Order of two Bloch levels at H in a body-centred cubic lattice with space group Ia3̄d

A particle in the infinite continuum has H = −∇² + V, with

V = C₁ − 2 C₂
C₁ = cos(2x + 2y) + cos(2x − 2y) + cyclic
C₂ = cos 3x sin 3y sin 2z + cyclic

Lengths are in units of a/2π and energies of (2πħ/a)²/2m, for a cube of side a. Reciprocal vectors G = (h, j, l) have integer entries with h + j + l even, and |G|² = h² + j² + l².

At Bloch vector k = (1, 0, 0), sector A is odd under (x, y, z) → (−x, y, z + π) and (y, z + π, −x). Sector B is odd under (−x, y, z + π) and (y + 3π/2, x + π/2, −z + π/2). Bound their lowest levels, E_A and E_B, and Δ = E_B − E_A. “+ cyclic” adds the two images, under x → y → z → x, of all the terms before it in its sum.

Bounds are rounded outwards (lower ones down, upper ones up), and each term in a sum's upper bound is rounded up. Percentages, and bounds on Δ for this V, come from the printed numbers.

Term by term V ≥ −(1×6 + 2×3) = −12, and subdividing the cell proves V ≥ v = −4.01.

Sector A has symmetrized waves of kinetic energy 3, 5, 9, …, of which eleven are needed.

function | kinetic energy t | mean square
f₁ = cos x cos y cos z | 3 | 1/8
f₂ = cos 2x sin 2y sin z + cyclic | 9 | 3/8
f₃ = cos 3x cos y cos z + cyclic | 11 | 3/8
f₄ = sin 3x cos 2y sin 2z + cyclic | 17 | 3/8
f₅ = cos 3x cos 3y cos z + cyclic | 19 | 3/8
f₆ = cos 4x sin 2y sin z + cyclic | 21 | 3/8
f₇ = sin 4x sin y cos 2z + cyclic | 21 | 3/8
f₈ = sin 4x sin 3y cos 2z + cyclic | 29 | 3/8
f₉ = cos 4x sin 2y sin 3z + cyclic | 29 | 3/8
f₁₀ = cos 4x sin 4y sin z + cyclic | 33 | 3/8
f₁₁ = cos 4x sin 4y sin 3z + cyclic | 41 | 3/8

C₁f₁ = (3/2) f₁ + f₃ + (1/2) f₅
C₂f₁ = (1/8) f₂ + (1/8) f₄ + (1/8) f₆ + (1/8) f₇ + (1/8) f₈ + (1/8) f₉ + (1/8) f₁₀ + (1/8) f₁₁
Vf₁ = 1.5 f₁ − 0.25 f₂ + f₃ − 0.25 f₄ + 0.5 f₅ − 0.25 f₆ − 0.25 f₇ − 0.25 f₈ − 0.25 f₉ − 0.25 f₁₀ − 0.25 f₁₁

So f₁ has energy θ = 3 + 1.5 = 4.5, and squared couplings (after normalization) w₂ = 0.25²×3 = 0.1875, w₃ = 1²×3 = 3, w₄ = 0.25²×3 = 0.1875, w₅ = 0.5²×3 = 0.75, w₆ = 0.25²×3 = 0.1875, w₇ = 0.25²×3 = 0.1875, w₈ = 0.25²×3 = 0.1875, w₉ = 0.25²×3 = 0.1875, w₁₀ = 0.25²×3 = 0.1875 and w₁₁ = 0.25²×3 = 0.1875. Orthogonal to f₁, H ≥ t + v ≥ 5 − 4.01 = 0.99. By the Schur complement, any E below 0.99 with Σ w/(t + v − E) ≤ θ − E is a lower bound. At E = 0.98 the sum is 0.1875/4.01 + 3/6.01 + 0.1875/12.01 + 0.75/14.01 + 0.375/16.01 + 0.375/24.01 + 0.1875/28.01 + 0.1875/36.01 ≤ 0.047 + 0.500 + 0.016 + 0.054 + 0.024 + 0.016 + 0.007 + 0.006 = 0.670, and θ − E = 3.52, so E_A ≥ 0.98. Temple's inequality gives nothing from f₁, since 0.99, the bound on the sector's second level, doesn't exceed θ. V averages 1.5 in f₃, so f₁ + u f₃ has energy (4.5 + 6 u + 37.5 u²)/(1 + 3 u²), and u = −0.12 gives E_A ≤ 4.15.

Sector B starts at t = 1, 3, 5, …, of which twelve are needed.

function | t | mean square
g₁ = cos z − sin z | 1 | 1
g₂ = cos 2x cos z + cos 2y sin z | 5 | 1/2
g₃ = cos 2x sin z + cos 2y cos z | 5 | 1/2
g₄ = cos 2x cos 2y cos z − cos 2x cos 2y sin z | 9 | 1/4
g₅ = cos 2x cos 3z − cos 2y sin 3z | 13 | 1/2
g₆ = cos 2x sin 3z − cos 2y cos 3z | 13 | 1/2
g₇ = sin 3x sin 2y cos 2z − sin 2x cos 3y cos 2z | 17 | 1/4
g₈ = sin 3x sin 2y sin 2z + sin 2x cos 3y sin 2z | 17 | 1/4
g₉ = cos 3x sin 3y cos z − cos 3x sin 3y sin z | 19 | 1/4
g₁₀ = cos 3x sin 3y cos 3z + cos 3x sin 3y sin 3z | 27 | 1/4
g₁₁ = sin 3x sin 2y cos 4z + sin 2x cos 3y cos 4z | 29 | 1/4
g₁₂ = sin 3x sin 2y sin 4z − sin 2x cos 3y sin 4z | 29 | 1/4

C₁g₁ = g₂ + g₃ + 2 g₄ + g₅ − g₆
C₂g₁ = (1/2) g₇ + (1/2) g₈ − (1/2) g₉ + (1/2) g₁₀ + (1/2) g₁₁ − (1/2) g₁₂
Vg₁ = g₂ + g₃ + 2 g₄ + g₅ − g₆ − g₇ − g₈ + g₉ − g₁₀ − g₁₁ + g₁₂

Here θ = 1, and w₂ = 1²/2 = 0.5, w₃ = 1²/2 = 0.5, w₄ = 2²/4 = 1, w₅ = 1²/2 = 0.5, w₆ = 1²/2 = 0.5, w₇ = 1²/4 = 0.25, w₈ = 1²/4 = 0.25, w₉ = 1²/4 = 0.25, w₁₀ = 1²/4 = 0.25, w₁₁ = 1²/4 = 0.25 and w₁₂ = 1²/4 = 0.25. E must stay below 3 − 4.01 = −1.01. At E = −1.02 the sum is 1/2.01 + 1/6.01 + 1/10.01 + 0.5/14.01 + 0.25/16.01 + 0.25/24.01 + 0.5/26.01 ≤ 0.498 + 0.167 + 0.100 + 0.036 + 0.016 + 0.011 + 0.020 = 0.848, and θ − E = 2.02, so E_B ≥ −1.02. Temple fails, as −1.01 ≤ θ. V averages 0 in g₂, so g₁ + u g₂ has energy (1 + u + 2.5 u²)/(1 + 0.5 u²), and u = −0.24 gives E_B ≤ 0.88.

So far −5.17 ≤ Δ ≤ −0.1, which already puts B lower. Now let P project on a sector's n functions of least kinetic energy, listed above or not. Ritz's upper bound ignores the rest. Schur's lower bound keeps the couplings to them, but lowers V to −4.01 among them. Aronszajn's lowers W = V + 4.01 ≥ 0 to WP(PWP)⁻¹PW, and also bounds the second level, which Temple's inequality needs.

sector | n | Ritz (upper) | Schur | Aronszajn | Temple | (upper − best lower)/splitting | time
A | 1 | 4.50 | 0.98 | 0.98 | no bound | 103% | 3 ms
A | 3 | 4.46 | 3.43 | 3.58 | −14.57 | 26% | 3 ms
A | 7 | 4.08 | 3.96 | 3.97 | 1.65 | 3.2% | 4 ms
A | 16 | 4.006 | 3.990 | 3.991 | 3.455 | 0.44% | 5 ms
A | 36 | 3.99307 | 3.99257 | 3.99258 | 3.96034 | 0.014% | 8 ms
A | 81 | 3.9926206 | 3.9926181 | 3.9926181 | 3.9923241 | 7.3×10⁻⁵% | 20 ms
B | 1 | 1.00 | −1.02 | −1.02 | no bound | 59% | 4 ms
B | 5 | 0.81 | 0.44 | 0.48 | −1.59 | 9.7% | 6 ms
B | 12 | 0.73 | 0.53 | 0.54 | −0.83 | 5.6% | 9 ms
B | 30 | 0.618 | 0.583 | 0.584 | 0.134 | 1.0% | 14 ms
B | 74 | 0.58911 | 0.58847 | 0.58848 | 0.57220 | 0.019% | 36 ms
B | 165 | 0.588551 | 0.588534 | 0.588534 | 0.587829 | 0.00050% | 0.1 s

Hence −3.4040866 ≤ Δ ≤ −3.4040671, and B is lower. Among all the levels at this k (uncertified), E_A is shared by bands 19 and 20 and E_B is shared by bands 1 to 6.

First-order perturbation theory gives Δ = −3.5. Second order gives 4.5 − 0.1875/6 − 3/8 − 0.1875/14 − 0.75/16 − 0.375/18 − 0.375/26 − 0.1875/30 − 0.1875/38 ≈ 3.98704 for A, which is provably too low, by about 0.16% of |Δ|. For B it gives 1 − 1/4 − 1/8 − 1/12 − 0.5/16 − 0.25/18 − 0.25/26 − 0.5/28 ≈ 0.46906, which is provably too low, by about 3.5% of |Δ|.

With λV in place of V, the two unrounded second-order sums predict Δ ≈ −2 − 1.5 λ − 0.01799 λ².

λ | predicted | certified Δ
−1 | −0.518 | [−0.697, −0.696]
0.25 | −2.38 | [−2.38, −2.37]
0.5 | −2.75 | [−2.74, −2.73]
1 | −3.52 | [−3.41, −3.40]
2 | −5.07 | [−4.36, −4.35]
4 | −8.29 | [−5.06, −5.05]